Spin conditions in density-matrix bounds: BeC⁻, (5e, 6o)

The bond length is set to 1.70 Å. H is the Coulomb Hamiltonian of 5 electrons in the 6 natural orbitals of a CASSCF/6-31G solution, averaged equally over ⁴A₂ and ²B₁, with 3 inner orbitals (3 a₁) kept full. This finite model is defined by its integrals in double precision, and its lower bounds say nothing about the continuum.

Orbitals (C2v labels; main atomic weights):
1 (a₁): σ; Be 2s 49%, C 2p 34%
2 (b₂): π; C 2p 75%, Be 2p 24%
3 (b₁): C 2pπ
4 (a₁): σ*; C 2p 55%, Be 2s 27%
5 (b₂): π*; Be 2p 74%, C 2p 24%
6 (b₁): Be 2pπ

The determinant Φ with occupations |211100⟩ and unpaired spins up lies at −52.2675 hartree. E is H's lowest quartet eigenvalue, in millihartree (mEh) from there, and −E will be called the correlation energy. How much does each way of imposing the spin tighten the lower bound, and can the bounds order the quartet and the doublet of this H?

Energy bounds are rounded outwards (lower ones down, upper ones up). The gaps and percentages that follow come from the printed numbers, and are rounded up where marked ≤.

⟨H⟩ is linear in the one- and two-electron density matrices (the moments), so its minimum under conditions that every state obeys is a lower bound, here certified in interval arithmetic. The minimizing moments are called the optimum. With annihilators a, occupations n = a†a and their total N, ⟨B†B⟩ ≥ 0 for any linear combination B of monomials aa (D), a†a† (Q) or a†a (G). For aaa (T1) or a†aa (T2), the three-electron terms cancel in ⟨B†B + BB†⟩ ≥ 0. T2′ is ⟨B†B + CC†⟩ ≥ 0, where C is of type a†aa and B adds single annihilators to it.

Full CI (24 ⁴A₂ functions) gives a state Ψ with the leading weights |211100⟩ 0.852, |101210⟩ 0.038, |110201⟩ 0.029, |201110⟩ 0.014, |121010⟩ 0.013, |011102⟩ 0.011 and occupations 1.845, 0.954, 0.973, 1.043, 0.103, 0.082. Ψ proves E ≤ −55.211 and is numerically exact, so a lower bound's gap to that is its own slack. The lowest doublet (²B₁, led by |221000⟩ 0.671, |021200⟩ 0.104) is at most −52.432 and the lowest sextet (⁶B₁, led by |111110⟩ 0.9925, |110111⟩ 0.0075) is at most 27.3.

With only ⟨X(N − 5)⟩ = 0, for X = 1 or a†a, every spin is admitted. ⟨X(S_z − 3/2)⟩ = 0 admits every S ≥ 3/2. ⟨S²⟩ = 15/4 on spin-averaged moments admits mixtures, such as 5/8 doublet and 3/8 sextet (5/8×3/4 + 3/8×35/4 = 15/4). Those trial states give 5/8×(−52.432) + 3/8×27.3 ≈ −22.5, which is above E, so this mixture does no harm. One can also fix ⟨S²⟩ together with any S_z of the quartet. In the top component, S_z = 3/2, which is Ψ's and has 4 ↑ and 1 ↓ electrons, ⟨S₋S₊⟩ = 15/4 − 3/2×5/2 = 0, so ⟨XS₊⟩ = 0 as well.

Lower bounds on E, with gaps over the correlation energy:
imposed | moments | DQG | DQG+T1 | DQG+T1+T2′ | seconds | ⟨S²⟩ at DQG
no spin | 120 | −90.6 (64%) | −79.9 (45%) | −63.90 (16%) | 0.03/0.05/0.2 | 2.21
S², averaged | 120 | −82.7 (50%) | −68.09 (23%) | −61.55 (11%) | 0.03/0.05/0.2 | 3.75
S_z = 3/2 alone | 276 | −55.990 (1.4%) | −55.219 (0.014%) | −55.212 (≤ 0.0019%) | 0.08/0.2/0.8 | 3.76
S², S_z = 1/2 | 276 | −80.6 (46%) | −65.61 (19%) | −60.03 (8.7%) | 0.07/0.1/0.6 | 3.75
S², S_z = 3/2, S₊ | 276 | −55.929 (1.3%) | −55.215 (0.0072%) | −55.212 (≤ 0.0019%) | 0.08/0.2/0.7 | 3.75

The top component closes 97% of the averaged DQG gap.

With S_z = 3/2 alone, the DQG optimum breaks ⟨XS₊⟩ = 0 for X = a†₃↓a₃↑.
term of XS₊ | Ψ | that optimum
a†₁↑a†₃↓a₃↑a₁↓ | 0.000 | 0.000
a†₂↑a†₃↓a₃↑a₂↓ | 0.000 | 0.002
n₃↓ − n₃↑n₃↓ | 0.000 | 0.002
a†₃↓a†₄↑a₄↓a₃↑ | 0.000 | 0.001
a†₃↓a†₅↑a₅↓a₃↑ | 0.000 | 0.000
a†₃↓a†₆↑a₆↓a₃↑ | 0.000 | 0.000
sum | 0.000 | 0.005

Even in the top component, the DQG optimum violates T1, for example on orbitals 2 [π], 3 [C 2pπ], 4 [σ*] and 6 [Be 2pπ]. Take B₁ = a₆↑a₄↓a₂↑ and B₂ = a₄↓a₃↑a₂↑ (braces are anticommutators).
rounded mean of | Ψ | DQG
{B₁†, B₁} = n₂↑n₄↓n₆↑ + (1−n₂↑)(1−n₄↓)(1−n₆↑) = 1 − n₂↑ − n₄↓ − n₆↑ + n₂↑n₄↓ + n₂↑n₆↑ + n₄↓n₆↑ | 0.0432 | 0.0448
{B₂†, B₂} = n₂↑n₃↑n₄↓ + (1−n₂↑)(1−n₃↑)(1−n₄↓) | 0.0063 | 0.0043
{B₁†, B₂} = −[n₂↑n₄↓ − (1−n₂↑)(1−n₄↓)]a†₆↑a₃↑ = (1 − n₂↑ − n₄↓)a†₆↑a₃↑ | 0.0161 | 0.0180
In the last column the cross term's size exceeds the Cauchy–Schwarz limit √(0.0448×0.0043) = 0.0139. For B = B₁ − 2B₂, ⟨B†B + BB†⟩ = 0.0448 + 4×0.0043 − 4×0.0180 = −0.0100, against 0.0040 in Ψ. Alone, this 2×2 block gives E ≥ −55.883, closing 6.4% of the gap.

There too, the DQG optimum violates T2, for example on orbitals 1 [σ], 2 [π], 3 [C 2pπ], 4 [σ*], 5 [π*] and 6 [Be 2pπ]. Take B₁ = a†₂↑a₆↑a₄↓, B₂ = a†₂↑a₃↑a₁↓ and B₃ = a†₅↑a₄↓a₃↑.
rounded mean of | Ψ | DQG
{B₁†, B₁} = (1−n₂↑)n₄↓n₆↑ + n₂↑(1−n₄↓)(1−n₆↑) = n₂↑ − n₂↑n₄↓ − n₂↑n₆↑ + n₄↓n₆↑ | 0.8848 | 0.8823
{B₂†, B₂} = n₁↓(1−n₂↑)n₃↑ + (1−n₁↓)n₂↑(1−n₃↑) | 0.0433 | 0.0449
{B₃†, B₃} = n₃↑n₄↓(1−n₅↑) + (1−n₃↑)(1−n₄↓)n₅↑ | 0.0064 | 0.0043
{B₁†, B₂} = [(1−n₂↑) + n₂↑]a†₄↓a†₆↑a₃↑a₁↓ = a†₄↓a†₆↑a₃↑a₁↓ | 0.1651 | 0.1702
{B₁†, B₃} = [n₄↓ + (1−n₄↓)]a†₅↑a†₆↑a₃↑a₂↑ = a†₅↑a†₆↑a₃↑a₂↑ | 0.0493 | 0.0626
{B₂†, B₃} = −[n₃↑ + (1−n₃↑)]a†₁↓a†₅↑a₄↓a₂↑ = −a†₁↓a†₅↑a₄↓a₂↑ | 0.0033 | 0.0046
For B = B₁ − 3B₂ − 6B₃, the last column gives ⟨B†B + BB†⟩ = 0.8823 + 9×0.0449 + 36×0.0043 − 6×0.1702 − 12×0.0626 + 36×0.0046 = −0.1656, against 0.0415 in Ψ. Alone, this 3×3 block gives E ≥ −55.834, closing 13% of the gap.

With averaged moments, the DQG optimum violates T1, for example on orbitals 3 [C 2pπ] and 6 [Be 2pπ]. For B = a₆↑a₃↓a₃↑, {B†, B} = n₃↑n₃↓n₆↑ + (1−n₃↑)(1−n₃↓)(1−n₆↑) = 1 − n₃↑ − n₃↓ − n₆↑ + n₃↑n₃↓ + n₃↑n₆↑ + n₃↓n₆↑ has the mean 0.024 in the averaged Ψ, but −0.031 in that optimum.

The doublet is bounded with averaged moments and ⟨S²⟩ = 3/4. With the top component's bounds and the two trial energies, that encloses its height above the quartet.
conditions | doublet ≥ | at least | at most
DQG | −84.2 | −84.2 − (−55.211) = −28.989 | −52.432 − (−55.929) = 3.497
DQG+T1 | −77.2 | −77.2 − (−55.211) = −21.989 | −52.432 − (−55.215) = 2.783
DQG+T1+T2′ | −57.89 | −57.89 − (−55.211) = −2.679 | −52.432 − (−55.212) = 2.780
No rung decides the order.